A quantum dot of eleven unit cubes in two layers

Layer 1:
A B C
D E F
G H ·

Layer 2:
· · ·
I J ·
K · ·

Layers are stacked along z, with x to the right and y up the page. Bound the lowest eigenvalue λ of the continuum −∇² in the union of A to K, with ψ = 0 on its surface. How is the kinetic energy shared between the directions?

Bounds, including the ranges in percent, are rounded outwards (lower ones down, upper ones up). Gaps and those ranges come from the printed bounds.

Enlarging the dot lowers λ, so the enclosing 3×3×2 box gives λ ≥ π²(1/9 + 1/9 + 1/4) ≥ 4.660. The ball of the same volume 11, with a radius just under 1.3797, lies lower too (Faber–Krahn), so λ ≥ π²/1.3797² ≥ 5.184. Along a wall-to-wall chord of length ℓ, the kinetic energy is at least π²/ℓ² per unit probability. Summed over the axis-parallel chords through a point, 1/ℓ² is 1/9 + 1/9 + 1/4 = 17/36 in D and E; 1/9 + 1/4 + 1/4 = 11/18 in G; 1/4 + 1/4 + 1/4 = 3/4 in I; 1/9 + 1/9 + 1 = 11/9 in A and B; 1/9 + 1/4 + 1 = 49/36 in C, F and H; 1/4 + 1/4 + 1 = 3/2 in J and K. So λ ≥ 17π²/36 ≥ 4.660.

A plane section, which costs at least its own lowest level (certified separately), can replace two of the chords. Each cube then pays for its section and for the chord normal to it.

normal | sections and their lower bounds | a cheapest cube | λ ≥
x | ADGIK 4.69; BEHJ 8.10; CF 12.33 | A: 4.69 + π²/9 | 5.78
y | DEFIJ 4.69; GHK 9.58; ABC 10.96 | D: 4.69 + π²/9 | 5.78
z | ABCDEFGH 2.72; IJK 9.58 | D: 2.72 + π²/4 | 5.18

The inscribed 3×2×1 box ABCDEF gives λ ≤ 49π²/36 ≤ 13.44. A better trial state mixes the normalized ground states of four boxes, each extended by zero: u₁ on ABCDEF (3×2×1, level 13.44), u₂ on ABDEGH (2×3×1, level 13.44), u₃ on DEIJ (2×1×2, level 14.81) and u₄ on DGIK (1×2×2, level 14.81). Where they overlap, (∫uᵢuⱼ, ∫∇uᵢ·∇uⱼ) is (0.656, 7.92) for u₁u₂; (0.291, 1.77) for u₁u₃ and u₂u₄; (0.0684, 0.0751) for u₁u₄; (0.429, 2.60) for u₂u₃; (0.360, 2.67) for u₃u₄. These are rounded to the safe side, and ψ = 4u₁ + 10u₂ + 9u₃ + 7u₄ has ∫ψ² ≥ 486.5824 and ∫|∇ψ|² ≤ 5301.8056, so λ ≤ 10.90.

Hersch's method gives each shared face its own number p, and adds p∫ψ² over that face to the energy on one side and −p∫ψ² on the other, which changes nothing in total. Each cube then separates into intervals with these Robin coefficients at their ends (∞ at walls), and λ is at least the lowest cube's level. The table gives each interval's two coefficients and its ground state, with rounded constants and coordinates measured within the cube, and adds up the exact levels, each rounded down.

cube | x ends: ground state | y | z | level ≥
A | (∞, −0.2): sin(1.43x) | (−1.9, ∞): sinh(1.80(1−y)) | (∞, ∞): sin(πz) | 2.05 − 3.24 + 9.86 = 8.67
B | (0.2, 1.3): cos(1.07x − 0.19) | (−1.7, ∞): sinh(1.55(1−y)) | (∞, ∞): sin(πz) | 1.14 − 2.42 + 9.86 = 8.58
C | (−1.3, ∞): sinh(0.978(1−x)) | (−1.1, ∞): sinh(0.553(1−y)) | (∞, ∞): sin(πz) | −0.96 − 0.31 + 9.86 = 8.59
D | (∞, 0.1): sin(1.63x) | (0.8, 1.9): cos(1.43y − 0.51) | (∞, 0.8): sin(1.96z) | 2.66 + 2.05 + 3.83 = 8.54
E | (−0.1, 2.4): sin(1.06(1−x) + 0.42) | (1.5, 1.7): cos(1.58y − 0.76) | (∞, 1.7): sin(2.22z) | 1.12 + 2.49 + 4.94 = 8.55
F | (−2.4, ∞): sinh(2.36(1−x)) | (∞, 1.1): sin(2.06y) | (∞, ∞): sin(πz) | −5.56 + 4.24 + 9.86 = 8.54
G | (∞, 0.8): sin(1.96x) | (∞, −0.8): sin(0.759y) | (∞, 1): sin(2.03z) | 3.83 + 0.57 + 4.11 = 8.51
H | (−0.8, ∞): sin(0.759(1−x)) | (∞, −1.5): sinh(1.29y) | (∞, ∞): sin(πz) | 0.57 − 1.66 + 9.86 = 8.77
I | (∞, 0.6): sin(1.88x) | (1.4, ∞): sin(2.15(1−y)) | (−0.8, ∞): sin(0.759(1−z)) | 3.53 + 4.61 + 0.57 = 8.71
J | (−0.6, ∞): sin(1.05(1−x)) | (∞, ∞): sin(πy) | (−1.7, ∞): sinh(1.55(1−z)) | 1.10 + 9.86 − 2.42 = 8.54
K | (∞, ∞): sin(πx) | (∞, −1.4): sinh(1.14y) | (−1, ∞): (1−z) | 9.86 − 1.31 = 8.55

Hence λ ≥ 8.51, set by G, which beats the planes' 5.78. Subdividing tightens this. Each row below uses the optimal p on its grid for the lower bound, and Rayleigh–Ritz with piecewise triquadratic functions for the upper one. Graded parts grow as 1:3:5 from both ends.

parts per side | numbers p | functions | lower | upper | gap/upper | time
1 | 15 | 31 | 8.59 | 9.78 | 12% | 10 ms
2 equal | 192 | 447 | 8.82 | 9.58 | 7.9% | 40 ms
4 equal | 1824 | 4543 | 9.11 | 9.49 | 4.0% | 0.4 s
4 graded | 1824 | 4543 | 9.21 | 9.46 | 2.6% | 0.4 s
6 graded | 6480 | 16511 | 9.31 | 9.45 | 1.5% | 3.8 s

Let T be the ground state's kinetic energy along one axis. Multiplying that term by t is the same as dividing lengths along the axis by √t, and the new level is at most 9.45 + (t − 1)T.

axis | t | lower | upper | hence
x | 0.64 | 8.20 | 8.42 | T ≤ 3.48
x | 1.44 | 10.16 | 10.43 | T ≥ 1.61
y | 0.64 | 8.15 | 8.36 | T ≤ 3.62
y | 1.44 | 10.19 | 10.46 | T ≥ 1.68
z | 0.64 | 7.45 | 7.63 | T ≤ 5.56
z | 1.44 | 10.87 | 11.16 | T ≥ 3.22

With 9.31 ≤ λ ≤ 9.45, T is 17% to 38% of λ along x (the best trial state has 26.2%), 17% to 39% of λ along y (the best trial state has 27.5%) and 34% to 60% of λ along z (the best trial state has 46.3%).